Band minimum with Rashba spin–orbit coupling, in a square lattice with plane group p4mm

A spin-½ particle in the infinite plane has H = p² + 0.3 p₁σy − 0.3 p₂σx + V, where p₁ and p₂ are the components of −i∇ along ∇x and across it (on the side of ∇y), and

V = 0.8 C₁ + 0.2 C₂ + 0.2 C₃
C₁ = cos x cos y
C₂ = cos 2x + cos 2y
C₃ = cos 3x + cos 3y

Lengths are in units of a/2π and energies of (2πħ/a)²/2m, for a square of side a. Reciprocal vectors G = (h, j) have integer entries, and |G|² = h² + j². Bound its least energy E₁ over all Bloch vectors.

Bounds are rounded outwards (lower ones down, upper ones up), and squared distances are rounded up. Percentages come from the printed numbers.

Term by term V ≥ −(0.8×1 + 0.2×2 + 0.2×2) = −1.6, and subdividing the cell proves V ≥ v = −0.724. First bound E₀, the least energy of p² + V, whose eigenfunction is positive and so fully symmetric.

function | t = p² | mean square
f₁ = 1 | 0 | 1
f₂ = cos x cos y | 2 | 1/4
f₃ = cos 2x + cos 2y | 4 | 1
f₄ = cos 2x cos y + cos x cos 2y | 5 | 1/2
f₅ = cos 2x cos 2y | 8 | 1/4
f₆ = cos 3x + cos 3y | 9 | 1
f₇ = cos 3x cos y + cos x cos 3y | 10 | 1/2
f₈ = cos 4x cos y + cos x cos 4y | 17 | 1/2

C₁f₁ = f₂
C₂f₁ = f₃
C₃f₁ = f₆
Vf₁ = 0.8 f₂ + 0.2 f₃ + 0.2 f₆
C₁f₂ = (1/4) f₁ + (1/4) f₃ + (1/4) f₅
C₂f₂ = f₂ + (1/2) f₇
C₃f₂ = (1/2) f₄ + (1/2) f₈
Vf₂ = 0.2 f₁ + 0.2 f₂ + 0.2 f₃ + 0.1 f₄ + 0.2 f₅ + 0.1 f₇ + 0.1 f₈

Orthogonal to f₁ and f₂, p² + V ≥ t + v ≥ 1 − 0.724 = 0.276. So E = −0.081 is a lower bound if the Schur complement of p² + V − E on f₁ and f₂ is nonnegative. Each other function lowers that by at most the product of its couplings over t + v − E, which leaves [[a, b], [b, c]], with
a = 0.081 − 0.04/3.357 − 0.04/8.357 ≥ 0.0642
c = 0.57025 − 0.04/3.357 − 0.005/4.357 − 0.01/7.357 − 0.005/9.357 − 0.005/16.357 ≥ 0.5549
|b| = |0.2 − 0.04/3.357| ≤ 0.1881
As a > 0 and ac ≥ b², E₀ ≥ −0.081. From above, f₁ + u f₂ has energy (0.4 u + 0.55 u²)/(1 + 0.25 u²), and u = −0.35 gives E₀ ≤ −0.070. More functions give −0.07934 ≤ E₀ ≤ −0.07933.

Without V the least energy is min [p² − 0.3 |p|] = −0.0225, so E₁ ≥ −0.7465. Multiplying the minimizing spinor plane wave by that eigenfunction gives E₁ ≤ E₀ − 0.0225 ≤ −0.1018. Completing squares, H = (p₁ + 0.15σy)² + (p₂ − 0.15σx)² − 0.045 + V. A gauge field, even a matrix one, can't bring the kinetic energy below that of the spinor's modulus, so this diamagnetic inequality gives E₁ ≥ E₀ − 0.045 ≥ −0.1244. Or give a share s of p² to the spin terms and the rest to V, and add the two parts' least energies. These rows include the best of s = 0.1, 0.2, …, 0.9:

s | spin part ≥ | lattice part ≥ | E₁ ≥
0.2 | −0.1125 | −0.0950 | −0.2075
0.4 | −0.0563 | −0.1182 | −0.1745
0.6 | −0.0375 | −0.1558 | −0.1933

V's symmetries, with the spin turned to match, and time reversal leave 1/8 of the zone, a triangle with corners Γ = (0, 0), X = (1/2, 0) and M = (1/2, 1/2). Keep 138 spinor waves, and use H ≥ p² − 0.3 |p| − 0.724 on the rest, with |p| ≥ |G| − max |k|, in a Schur complement at energy 0.5, to get a lower matrix. Cut the domain into cells, and let μ be the lower matrix's least eigenvalue at k, which is at most the lowest band there. For any point c, μ − |k − c|² is concave in k, so its least value at the corners bounds the whole cell. With rounded entries, eight triangles give E₁ ≥ −0.1068:

corners | μ there | c | squared distance to c | least difference
Γ, (1/8, 0), (1/8, 1/8) | −0.0820, −0.1026, −0.1025 | (0.12, 0.06) | 0.0180, 0.0037, 0.0043 | −0.1068
(1/8, 0), (3/16, 1/16), (1/8, 1/8) | −0.1026, −0.1011, −0.1025 | (0.12, 0.06) | 0.0037, 0.0046, 0.0043 | −0.1068
(1/8, 0), (1/4, 0), (3/16, 1/16) | −0.1026, −0.0940, −0.1011 | (0.15, 0.02) | 0.0011, 0.0104, 0.0033 | −0.1044
(1/8, 1/8), (3/16, 1/16), (1/4, 1/8) | −0.1025, −0.1011, −0.0875 | (0.15, 0.1) | 0.0013, 0.0029, 0.0107 | −0.1040
(1/8, 1/8), (1/4, 1/8), (1/4, 1/4) | −0.1025, −0.0875, −0.0642 | (0.13, 0.12) | 0.0001, 0.0145, 0.0313 | −0.1026
(3/16, 1/16), (1/4, 0), (1/4, 1/8) | −0.1011, −0.0940, −0.0875 | (0.19, 0.06) | 0.0001, 0.0072, 0.0079 | −0.1012
(1/4, 0), X, (1/4, 1/4) | −0.0940, 0.0098, −0.0642 | (0.25, 0.07) | 0.0049, 0.0674, 0.0324 | −0.0989
(1/4, 1/4), X, M | −0.0642, 0.0098, 0.1690 | (0.3, 0.2) | 0.0050, 0.0800, 0.1300 | −0.0702

Ritz's value at about (0.150, 0), found by the bisection below, gives E₁ ≤ −0.103189. The slack is the distance to the best upper bound, as a share of E₀ − E₁ ≈ 0.0239. Now bisect the worst cell repeatedly, each half keeping its parent's bound if that is better. Here the corner values and distances aren't rounded.

method | E₁ ≥ | slack | time
diamagnetic | −0.1244 | 89% | –
sharing, s = 0.4 | −0.1745 | 298% | –
one triangle | −0.1153 | 51% | 17 ms
eight triangles | −0.1065 | 14% | 0.2 s
30 triangles | −0.10342 | 0.97% | 0.7 s
120 triangles | −0.103193 | 0.017% | 3.0 s

So −0.103193 ≤ E₁ ≤ −0.103189. At Γ the band is at least −0.0820, so the minimum isn't there. The spin terms gain between 1.05 and 1.07 times what they do without V. At other couplings:

spin–orbit terms times | E₀ − E₁ | without V | a near-best k
0.5 | [0.0059, 0.0060] | 0.0056 | (0.08, 0.001)
1 | [0.0238, 0.0239] | 0.0225 | (0.15, 0)
1.5 | [0.0539, 0.0540] | 0.0506 | (0.23, 0.01)